Sums of squares for the gap of a qubit chain with a matrix-product ground state

On an infinite chain with the states |0⟩, |1⟩, Ω has amplitudes ⋯A(s₁)A(s₂)⋯, where
A(0) = [[1,0], [1,0]]
A(1) = [[1,1], [0,1]]
In H = Σhᵢ, each h projects 3 adjacent sites on the kernel of their density matrix in Ω. Bound the bulk gap Δ.

All bounds are rounded outwards (lower ones down, upper ones up). The percentage width comes from the printed bounds, as does the percentage after “at least”, which is rounded down.

The entries of A(s₁)A(s₂)A(s₃) give the 3-site states that occur in Ω:
(1,1): |000⟩ + |001⟩ + 2|010⟩ + |011⟩ + 2|100⟩ + 2|101⟩ + 3|110⟩ + |111⟩
(1,2): |001⟩ + 2|011⟩ + 2|101⟩ + 3|111⟩
(2,1): |000⟩ + |001⟩ + 2|010⟩ + |011⟩ + |100⟩ + |101⟩ + |110⟩
(2,2): |001⟩ + 2|011⟩ + |101⟩ + |111⟩
They span 4 of 8 dimensions. Products of length 2 span all 2×2 matrices and 3 sites have exactly 4 zero-energy states. So on any longer stretch those differ only by their end indices, and Ω is the infinite chain's only one. The range of h is the orthogonal complement, spanned by these orthogonal vectors (squared norms in brackets):
φ₁ = 2|000⟩ − |010⟩ (5)
φ₂ = |001⟩ + |100⟩ − 2|101⟩ + |111⟩ (7)
φ₃ = 2|001⟩ − |011⟩ − 2|100⟩ + |110⟩ (10)
φ₄ = 14|000⟩ − 50|001⟩ + 28|010⟩ + 35|011⟩ − 50|100⟩ − 40|101⟩ + 35|110⟩ + 20|111⟩ (10430)

The transfer map E(X) = ΣA(s)XA(s)ᵀ is [[2,1,1,1], [1,1,0,1], [1,0,1,1], [1,0,0,1]] on X₁₁,X₁₂,X₂₁,X₂₂. From (x − 1)(x³ − 4x² + 2x − 1) = 0 its top eigenvalue is λ = 3.512, with left eigenvector L = [[1,0.3982], [0.3982,0.7152]] and right R = [[1,0.5567], [0.5567,0.3982]]. The next in modulus is 1, so the correlation length is 0.796.

Upper bound. Superpose, with phases zˣ = e^(ikx), the states in which site x has B in place of A, where B(0) = 0, B(1) = 3e₁₁ + 2e₂₁ in matrix units eᵢⱼ. A term of H feels only the copies with B under it, and each φ contributes (from unrounded λ, L and R, here and below):
φ | N = ⟨φ|BAA + zABA + z²AAB⟩ | tr(N†LNR)/‖φ‖²
φ₁ | −3ze₁₁ − 3ze₂₁ | 4.5208
φ₂ | (5z−2z²)e₁₁ + 5ze₁₂ + (2z−z²)e₂₁ + 2ze₂₂ | 13.755 − 6.6777 cos k
φ₃ | (2z+z²)e₁₁ − 3ze₁₂ + (−z+z²)e₂₁ − 3ze₂₂ | 0.90129 − 0.50231 cos k
φ₄ | (464z−75z²)e₁₁ + 205ze₁₂ + (299z−55z²)e₂₁ + 145ze₂₂ | 60.437 − 15.781 cos k
The sum 79.614 − 22.961 cos k, over λ³tr(LR) = 74.827, is the energy per site: 0.7571 at k = 0. Less their component 1.21 along Ω, copies 0,1,2,3 sites apart overlap by 1.27, 0.295, 0.0611, 0.0157, and the Fourier sum of all overlaps is the squared norm per site, 2.023. So Δ ≤ 0.375. The single mode Σₓe^(ikx)(Oₓ − ⟨O⟩)Ω with O = |1⟩⟨0| and k = 0 gives 0.378. Optimizing B on 1, 2, 3, 4, 5, 6 sites (4, 8, 16, 32, 64, 128 parameters, 0.1 s) gives Δ ≤ 0.37412, 0.373907, 0.373886, 0.373885, 0.373885, 0.373884 at k = 0.

A short certificate, checked exactly, is M = 0.5{h₁,h₂} + 0.5{h₂,h₃} + {h₁,h₃} + 0.15h₁ + 0.35h₂ + 0.14h₃ ≥ 0, with h² = h. The anticommutators have total weight 1 at each distance up to 2, as in H², and farther terms commute and have products ≥ 0. So the translates of M add up to at most H² − 0.36H, and Δ ≥ 0.36.

Lower bounds. Let εₘ be the least nonzero level of m consecutive terms with open ends. Terms more than 2 apart commute, so their products are ≥ 0, and ‖h‖ ≤ 1. Squaring the block and adding its translates, as Knabe did, then gives Δ ≥ (mεₘ − 2²)/(m − 2), which no length below makes positive. More flexibly, a semidefinite program makes Σᵢⱼhᵢhⱼ/(m − |i − j|) − γΣhᵢ/m + Y⊗1 − 1⊗Y ≥ 0 on the block, where Y acts on the excited states of m − 1 terms, within each class of strings that they connect. Over all translates Y cancels and only distant products are missing, so H² ≥ γH and Δ ≥ γ.
m | largest matrix | εₘ ≥ | unknowns in Y | γ | seconds
3 | 32 | 0.5180 | 78 | 0.3710 | 0.03
4 | 64 | 0.4649 | 406 | 0.37361 | 0.1
5 | 128 | 0.4366 | 1830 | 0.373850 | 2
6 | 256 | 0.4197 | – | not run | 0.03
7 | 512 | 0.4089 | – | not run | 0.2

What mattered at m = 5. Each version of that inequality is limited by a worst block state (uncertified), whose products at distance 0, 1, … add up to about the best γ, in units of its energy. With Y = 0 it has 8, 25, 34, 25, 8% of its energy on successive terms, whereas Y forces equal shares.
version | products by distance | γ
Y = 0 | 1.000, −0.747, 0.057, 0.001, ≈0 | 0.310
no products beyond distance 2 | 1.000, −0.688, 0.060 | 0.3713
full | 1.000, −0.686, 0.059, 0.001, 0.0001 | 0.373850

So 0.373850 ≤ Δ ≤ 0.373884, a width of 0.0091% of the upper bound. The level ε₇ exceeds Δ by at least 9.3%. A ring of 14 sites has gap 0.373884 (uncertified).